Sturmian bounds for H₄³⁺ as a tetrahedron

Nuclei 1–4 (charge 1) are 3 from the origin along (1,1,1), (1,−1,−1), (−1,1,−1) and (−1,−1,1). They are held fixed. An electron in ℝ³, at distances r₁, …, r₄ from them, has H = −½Δ − 1/r₁ − 1/r₂ − 1/r₃ − 1/r₄ in atomic units. We enclose its ground energy E.

Bounds are rounded outwards (lower ones down, upper ones up). Gaps come from the printed bounds.

The point group Td makes all 4 sites equivalent. The table gives the distances Rᵢⱼ, the potential of the other charges Zⱼ, and ⟨H⟩ (rounded up) in each nucleus's own 1s orbital. Distances, overlaps and matrices are shown rounded, but used unrounded.
site | to 1 | to 2 | to 3 | to 4 | Σ Zⱼ/Rᵢⱼ | 1s energy
1 | 0 | 4.90 | 4.90 | 4.90 | 0.612 | −1.11
Site 1 gives E ≤ −1.11, and merging all 4 units of charge gives E ≥ −8.

In the inner product of −½Δ + k²/2, k/rᵢ = Σₙ Pᵢₙ/n, where Pᵢₙ projects on the n² Sturmians of shell n about site i (hydrogen orbitals, all with exponent k). So H ≥ −k²/2 exactly when K = Σ ZᵢPᵢₙ/n is at most k (Birman–Schwinger). Past shell N, replacing 1/n by 1/(N+1) raises K and gives a lower bound on E, while replacing it by 0 gives an upper bound. As Σₙ Pᵢₙ = 1, either leaves a finite matrix.

For N = 1, K ≤ 2 + ½Σ ZᵢPᵢ₁, and that sum's nonzero eigenvalues are those of Mᵢⱼ = S(Rᵢⱼ)Zⱼ, with the overlap S(R) = (1+kR)e^(−kR). For a positive v, the top one lies between the least and greatest (Mv)ᵢ/vᵢ (Collatz–Wielandt). At k = 2.55, S(4.90) = 5.1×10⁻⁵. Each row sums to 1 + 3×5.1×10⁻⁵, which unrounded is at most 1.001. So K ≤ 2 + 1.001/2 ≤ 2.55, and E ≥ −3.25125.
For the upper bound, K ≥ Σ ZᵢPᵢ₁. At k = 1.08, S(4.90) = 0.032. Each row sums to 1 + 3×0.032, which unrounded is at least 1.095. So K reaches 1.095 ≥ 1.08, and E ≤ −0.5832.

For N = 2, K ≤ 4/3 + Σ Zᵢ(2Pᵢ₁/3 + Pᵢ₂/6). The ground state is positive, hence symmetric, which leaves 3 functions: the 1s, the 2s and the 2p that points away from the centroid, each summed over equivalent sites and divided by the root of their number. With w = kR, overlaps along a bond are e^(−w) times −2w²/3 (1s, 2s), 1+w−2w²/3+w³/3 (2s, 2s), 2w(1+w)/3 (1s, facing 2p), w(1+w−w²)/3 (2s, facing 2p), 1+w−w³/3 (parallel 2pσ) and 1+w+w²/3 (2pπ). At k = 2.02, let G be the Gram matrix, and d be 2.02 − 4/3 divided by 2Zᵢ/3 or Zᵢ/6. Then G ≤ diag(d) proves K ≤ k.
G | 1s | 2s | 2p | d
1s | 1.002 | −0.010 | −0.009 | 1.03
2s | −0.010 | 1.041 | 0.035 | 4.12
2p | −0.009 | 0.035 | 1.034 | 4.12
diag(d) − G has the positive pivots 0.0284, 3.08 and 3.08, so E ≥ −2.0402.

More shells, with k tuned, give these bounds in interval arithmetic. Only functions invariant under Td are needed, as the ground state is positive.
N | functions | tail 4/(N+1) | lower | upper | gap/(−E) | time
1 | 1 | 2 | −3.13 | −0.59 | 211% | 10 ms
2 | 3 | 4/3 | −2.01 | −0.70 | 109% | 8 ms
3 | 6 | 1 | −1.55 | −0.92 | 52% | 7 ms
4 | 11 | 4/5 | −1.35 | −1.08 | 22% | 7 ms
6 | 27 | 4/7 | −1.240 | −1.168 | 6.0% | 9 ms
8 | 54 | 4/9 | −1.221 | −1.190 | 2.6% | 10 ms
12 | 150 | 4/13 | −1.213 | −1.201 | 0.99% | 30 ms
16 | 321 | 4/17 | −1.2097 | −1.2048 | 0.41% | 0.1 s
20 | 588 | 4/21 | −1.2089 | −1.2061 | 0.23% | 0.5 s
From N = 12 to 20 the gap falls like N^−2.8. The upper bound passes site 1's −1.11 by N = 6. An uncertified Ritz calculation in 208 Gaussians gives −1.2077.

A cut only misprices the weight beyond it. Here, uncertified, are the N = 20 trial state's weights ⟨Pᵢₙ⟩ in percent, the Gaussians' ⟨1/rᵢ⟩ = −∂E/∂Zᵢ, and the same derivative of the N = 2 lower bound.
site | n=1 | 2 | 3 | 4 | 5 | 6 | n>6 | ⟨1/rᵢ⟩ | at N=2
1 | 17.5 | 10.7 | 15.4 | 22.0 | 15.6 | 4.6 | 14.2 | 0.386 | 0.996
So ⟨−½Δ⟩ ≈ −1.208 + 4×0.386 ≈ 0.34.

Multiplying every length by t, at N = 20, with the nuclear repulsion U ≥ 1.224/t:
t | E | gap/(−E) | E + U at least
0.25 | [−3.24864, −3.24813] | 0.016% | 1.64
0.5 | [−2.02263, −2.02179] | 0.042% | 0.425
0.75 | [−1.4957, −1.4942] | 0.10% | 0.136
1 | [−1.2089, −1.2061] | 0.23% | 0.0151
1.25 | [−1.0373, −1.0322] | 0.49% | −0.0581
1.5 | [−0.9312, −0.9224] | 0.95% | −0.116
2 | [−0.817, −0.799] | 2.3% | −0.205